Gap of a frustration-free condensate with 5 modes

N bosons with annihilators a, b, c, d, e have the Hamiltonian H/N, where H = B₁†B₁ + B₂†B₂ + B₃†B₃ + B₄†B₄ + B₅†B₅ + B₆†B₆ + B₇†B₇ and
B₁ = ac − 2b²
B₂ = 2ad − bc
B₃ = ae − 2bd
B₄ = 2ae − c²
B₅ = 4bd − c²
B₆ = be − cd
B₇ = ce − 4d²
Bound the least nonzero level Δ as N → ∞.

All bounds are rounded outwards (lower ones down, upper ones up). The percentage width comes from the printed bounds.

H is a sum of positive terms hᵢⱼ, one for each pair of particles. On monomials in the creation operators it acts by differentiation, and is an integer matrix. It conserves n(b) + 2n(c) + 3n(d) + 4n(e). Two particles: H = [[1,−4], [−2,8]] on ac,b²; H = [[4,−2], [−2,1]] on ad,bc; H = [[5,−2,−4], [−2,20,−8], [−2,−4,4]] on ae,bd,c²; H = [[1,−1], [−1,1]] on be,cd; H = [[1,−8], [−4,32]] on ce,d²; and H = 0 on any other pair. So a pair term has norm 33.

Upper bounds. A condensate φ on which every B vanishes has zero energy. Move one boson to an eigenvector of the weighted sum of ∇B∇Bᵀ/|φ|². That state is an eigenstate of H/N up to an error of order 1/√N, so each nonzero eigenvalue x is at least Δ. A search for condensates with low x gave these examples. By amplitudes a:b:c:d:e,
1:0:0:0:0 has [[0,0,0,0,0], [0,0,0,0,0], [0,0,1,0,0], [0,0,0,4,0], [0,0,0,0,5]], x²(x − 1)(x − 4)(x − 5) = 0, so Δ ≤ 1.
0:0:0:0:1 has [[5,0,0,0,0], [0,1,0,0,0], [0,0,1,0,0], [0,0,0,0,0], [0,0,0,0,0]], x²(x − 1)²(x − 5) = 0, so Δ ≤ 1.
1:2:8:8:32 has [[5440,−704,−1048,−96,160], [−704,2432,−760,48,48], [−1048,−760,1605,−2116,208], [−96,48,−2116,4244,−532], [160,48,208,−532,73]]/1157, so Δ ≤ 2.177.
1:1:2:1:2 has [[28,−16,−16,0,10], [−16,44,−20,12,0], [−16,−20,39,−32,−5], [0,12,−32,92,−20], [10,0,−5,−20,10]]/11, x²(1331x³ − 25773x² + 150447x − 276040) = 0, so Δ ≤ 4.248.

Lower bounds. H² sums products of pair terms that coincide (≥ 0), share one particle (T) or are disjoint (R ≥ 0). If T + tR ≥ κH for n particles and some fixed t, averaging over the n-subsets of N particles gives T + tR(n − 3)/(N − 3) ≥ κH(N − 2)/(n − 2). For large N the left side is at most H², so Δ ≥ κ/(n − 2). For n = 3, κ is the least generalized eigenvalue away from the zero mode. On the classes of connected states on which H acts, leaving out repeated spectra:
a²c,ab²: H = [[2,−4], [−4,8]], T = [[2,−4], [−4,8]], κ = 1
a²d,abc,b³: H = [[8,−2,0], [−4,2,−12], [0,−2,24]], T = [[32,−10,24], [−20,22,−204], [8,−34,384]], κ² − 20κ + 63 = 0, κ = 10 − √37
a²e,abd,ac²,b²c: H = [[10,−2,−4,0], [−4,24,−8,−4], [−4,−4,6,−4], [0,−2,−4,10]], T = [[50,−18,−28,24], [−36,168,−24,−84], [−28,−12,26,−12], [24,−42,−12,42]], 35κ³ − 527κ² + 2157κ − 1953 = 0, κ = 1.262
abe,acd,b²d,bc²: H = [[6,−1,−4,−4], [−1,6,−4,−4], [−2,−2,48,−8], [−2,−2,−8,6]], T = [[14,6,−112,8], [6,22,−144,8], [−56,−72,1440,−232], [4,4,−232,50]], 49κ³ − 1687κ² + 6676κ − 6416 = 0, κ = 1.517
ace,ad²,b²e,bcd,c³: H = [[7,−8,−4,−2,−12], [−4,40,0,−2,0], [−2,0,10,−1,0], [−2,−4,−2,22,−24], [−2,0,0,−4,12]], T = [[38,−104,−28,44,−120], [−52,544,20,−106,96], [−14,20,34,−26,48], [44,−212,−52,151,−240], [−20,32,16,−40,96]], 85κ⁴ − 2375κ³ + 19829κ² − 57150κ + 52632 = 0, κ = 2.002
ade,bce,bd²,c²d: H = [[9,−2,−4,−4], [−2,3,−8,−2], [−2,−4,72,−8], [−2,−1,−8,6]], T = [[44,6,−208,−4], [6,7,−312,58], [−104,−156,3360,−424], [−2,29,−424,50]], 20κ³ − 953κ² + 383κ + 15464 = 0, κ = −3.698
ae²,bde,c²e,cd²: H = [[10,−2,−4,0], [−4,21,−8,−2], [−4,−4,6,−8], [0,−1,−8,34]], T = [[50,−12,−28,36], [−24,45,0,−42], [−28,0,26,−48], [36,−21,−48,162]], (κ − 3)(107κ² − 926κ + 1311) = 0, κ = 1.783
be²,cde,d³: H = [[2,−1,0], [−2,2,−24], [0,−4,96]], T = [[2,−2,24], [−4,67,−1560], [8,−260,6144]], κ² − 65κ + 63 = 0, κ = (65 − √3973)/2
That proves nothing.
For n = 4, t = 1, κ is the least generalized eigenvalue away from the zero mode. On the worst classes of connected states on which H acts, leaving out repeated spectra:
a³c,a²b²: H = [[3,−4], [−6,8]], T + R = [[6,−8], [−12,16]], κ = 2
abe²,acde,ad³,b²de,bc²e,bcd²,c³d: H = [[12,−1,0,−4,−4,0,0], [−2,12,−24,−4,−4,−4,−12], [0,−4,108,0,0,−2,0], [−4,−2,0,50,−8,−2,0], [−4,−2,0,−8,9,−8,−3], [0,−2,−6,−2,−8,75,−24], [0,−2,0,0,−1,−8,15]], T + R = [[100,−6,24,−144,−28,44,24], [−12,189,−2064,−164,20,−96,−156], [8,−344,8544,20,32,−340,96], [−144,−82,60,1644,−248,−174,96], [−28,10,96,−248,102,−360,150], [44,−48,−1020,−174,−360,3968,−1560], [8,−26,96,32,50,−520,270]], κ = −0.6867
ade²,bce²,bd²e,c²de,cd³: H = [[14,−2,−4,−4,0], [−2,5,−8,−2,0], [−4,−8,73,−8,−3], [−4,−2,−8,8,−24], [0,0,−1,−8,99]], T + R = [[138,12,−232,−32,108], [12,22,−336,50,72], [−232,−336,3546,−408,−318], [−32,50,−408,214,−1752], [36,24,−106,−584,6822]], κ = −2.833
be³,cde²,d³e: H = [[3,−1,0], [−3,3,−24], [0,−8,96]], T + R = [[6,−4,24], [−12,136,−1584], [24,−528,6240]], κ² − 67κ + 128 = 0, κ = (67 − √3977)/2
That proves nothing.

Lower bounds on Δ as n grows. Knabe's version uses only the n-particle gap ε and the pair term's norm, and the other columns are κ/(n − 2):
n | largest matrix | gap ε of H ≥ | Knabe (ε − 33)/(n − 2) | t = 0 | t = 1 | t = 100 | seconds
3 | 5 | 2.989 | none | fails (≈ −3.7) | fails (≈ −3.7) | fails (≈ −3.7) | 0.03
4 | 8 | 3.978 | none | fails (≈ −1.6) | fails (≈ −1.4) | 0.984 | 0.08
5 | 12 | 4.968 | none | fails (≈ −0.79) | fails (≈ −0.54) | 0.984 | 0.1
7 | 24 | 6.946 | none | fails (≈ −0.091) | 0.227 | 0.984 | 0.2
10 | 55 | 9.914 | none | 0.333 | 0.691 | 0.984 | 0.5
15 | 150 | 14.86 | none | 0.615 | 0.984 | 0.984 | 2

So 0.984 ≤ Δ ≤ 1, a width of 1.6% of the upper bound. A worst state (uncertified) at n = 15, t = 100 has mean composition ≈0:6:<1:1:93%, against 0:0:0:0:100% for the nearest tied best condensate above.